Exact dimer ground states of a spin-½ chain with two dimers per cell

Each cell n ∈ ℤ has spins aₙ, bₙ, cₙ and dₙ of length ½ (ħ = 1), in that order. With Tₙ = aₙ + bₙ and Uₙ = cₙ + dₙ,

H = D + λV, D = Σₙ [0.5 Tₙ² + 0.5 Uₙ²], V = Σₙ [cₙ·Tₙ₊₁ + dₙ·Tₙ₊₁ − bₙ·Uₙ].

Singlets on these dimers have energy 0. Bracket the range −λ₋ ≤ λ ≤ λ₊ in which no state is lower.

Bounds are rounded outwards (lower ones down, upper ones up), but values after ≈ are rounded to the nearest. Percentages come from the printed bounds.

If C is a spin, or a sum of spins, outside a dimer of total spin T, and has length at most ℓ, then −r T²/2 ≤ C·T ≤ ℓ T²/2, with r = 1 for ℓ = ½ and ℓ + 1 otherwise, the triplet being the worst case. H ≥ 0 as long as each dimer's term in D pays for its terms in λV.

For λ > 0, the terms of V, grouped by dimer, obey (cₙ₋₁ + dₙ₋₁)·Tₙ ≥ −2 Tₙ²/2 and −bₙ·Uₙ ≥ −(1/2) Uₙ²/2, so λ₊ ≥ 1/2. H is also the sum of the translates of

0.5 T₂² + 0.5 U₁² + λ[c₁·T₂ + d₁·T₂ − b₁·U₁],

which on b₁…b₂ first turns negative at |λ| = 0.8769 for total spin ½ and 1.4806 for 3/2 (and no sooner for any other), so λ₊ ≥ 0.876.

Any state with ⟨λV⟩ < 0 wins once |λ| > ⟨D⟩/|⟨V⟩|. Trial states that gained little or nothing are left out. As a product state that repeats every cell, couple c₁ with a₂ to a singlet, so that ⟨c₁·a₂⟩ = −3/4; likewise d₁ with b₂. Per cell this has ⟨D⟩ = 3/2 and ⟨V⟩ = −3/2, so λ₊ ≤ 1. The best state of a finite run, with singlets elsewhere, gives λ₊ ≤ 0.9173 on a₁…b₂ (total spin 0) and 0.9147 on a₁…b₃ (0). Matrix-product states of bond dimension χ give λ₊ ≤ 1.9736/2.1641 ≤ 0.912 (χ = 8). Sharing each term among its copies in a cluster, equally or optimally, gives these lower bounds on λ₊:

best cluster tried of each length | equal shares | optimized | short of 0.912 by | time
b₁…b₂ | 0.876 | 0.876 | 3.9% | 0.02 s
b₁…c₂ | 0.876 | 0.876 | 3.9% | 0.02 s
b₁…d₂ | 0.716 | 0.887 | 2.7% | 0.03 s
b₁…a₃ | 0.716 | 0.887 | 2.7% | 0.04 s
b₁…b₃ | 0.876 | 0.9032 | 0.96% | 0.09 s
b₁…c₃ | 0.876 | 0.9032 | 0.96% | 0.2 s
b₁…d₃ | 0.775 | 0.9079 | 0.45% | 0.7 s
b₁…a₄ | 0.775 | 0.9079 | 0.45% | 3 s

So 0.9079 ≤ λ₊ ≤ 0.912. The lower bound comes from the row b₁…d₃, and the upper from the state with χ = 8, by separate certificates that are not printed.

For λ < 0, the terms of −V, grouped by dimer, obey −(cₙ₋₁ + dₙ₋₁)·Tₙ ≥ −Tₙ²/2 and bₙ·Uₙ ≥ −Uₙ²/2, so λ₋ ≥ 1. H is also the sum of the translates of

0.05 T₁² + 0.45 T₂² + 0.5 U₁² + λ[c₁·T₂ + d₁·T₂ − b₁·U₁],

which on a₁…b₂ first turns negative at |λ| = 1.1000 for total spin 0, 1.0652 for 1, 1.0588 for 2 and 4.0000 for 3, so λ₋ ≥ 1.058.

As a product state that repeats every two cells, couple c₁ + d₁ (spin 1) with b₁ to total spin ½, pointing down, so that, for example, ⟨b₁·c₁⟩ = −1/2, ⟨cᶻ₁⟩ = −1/3 and ⟨bᶻ₁⟩ = 1/6; likewise c₂ + d₂ with b₂, pointing up; point a₁ up and a₂ down. Per cell this has ⟨D⟩ = 11/6 and ⟨V⟩ = 13/9, so λ₋ ≤ 33/26 ≈ 1.2692. Finite runs give λ₋ ≤ 1.2339 on a₁…d₂ (total spin 1), 1.2120 on a₁…b₃ (0) and 1.1784 on a₁…d₃ (1). Matrix-product states give λ₋ ≤ 1.8964/1.7163 ≤ 1.105 (χ = 4), 1.8656/1.6989 ≤ 1.0982 (χ = 8) and 1.8546/1.6911 ≤ 1.0967 (χ = 16). The shares printed above for a₁…b₂ are rounded, so its optimized bound below is higher. Clusters give these lower bounds on λ₋:

best cluster tried of each length | equal shares | optimized | short of 1.0967 by | time
b₁…b₂ | 0.9999 | 0.9999 | 8.8% | 0.02 s
a₁…b₂ | 0.950 | 1.060 | 3.3% | 0.02 s
d₁…b₃ | 1.032 | 1.067 | 2.7% | 0.02 s
c₁…b₃ | 0.780 | 1.070 | 2.4% | 0.03 s
b₁…b₃ | 0.9999 | 1.080 | 1.5% | 0.05 s
b₁…c₃ | 0.9999 | 1.080 | 1.5% | 0.1 s
b₁…d₃ | 0.9999 | 1.083 | 1.2% | 0.7 s
b₁…a₄ | 0.9999 | 1.083 | 1.2% | 3 s

So 1.083 ≤ λ₋ ≤ 1.0967. The lower bound comes from the row b₁…d₃, and the upper from the state with χ = 16, by separate certificates that are not printed.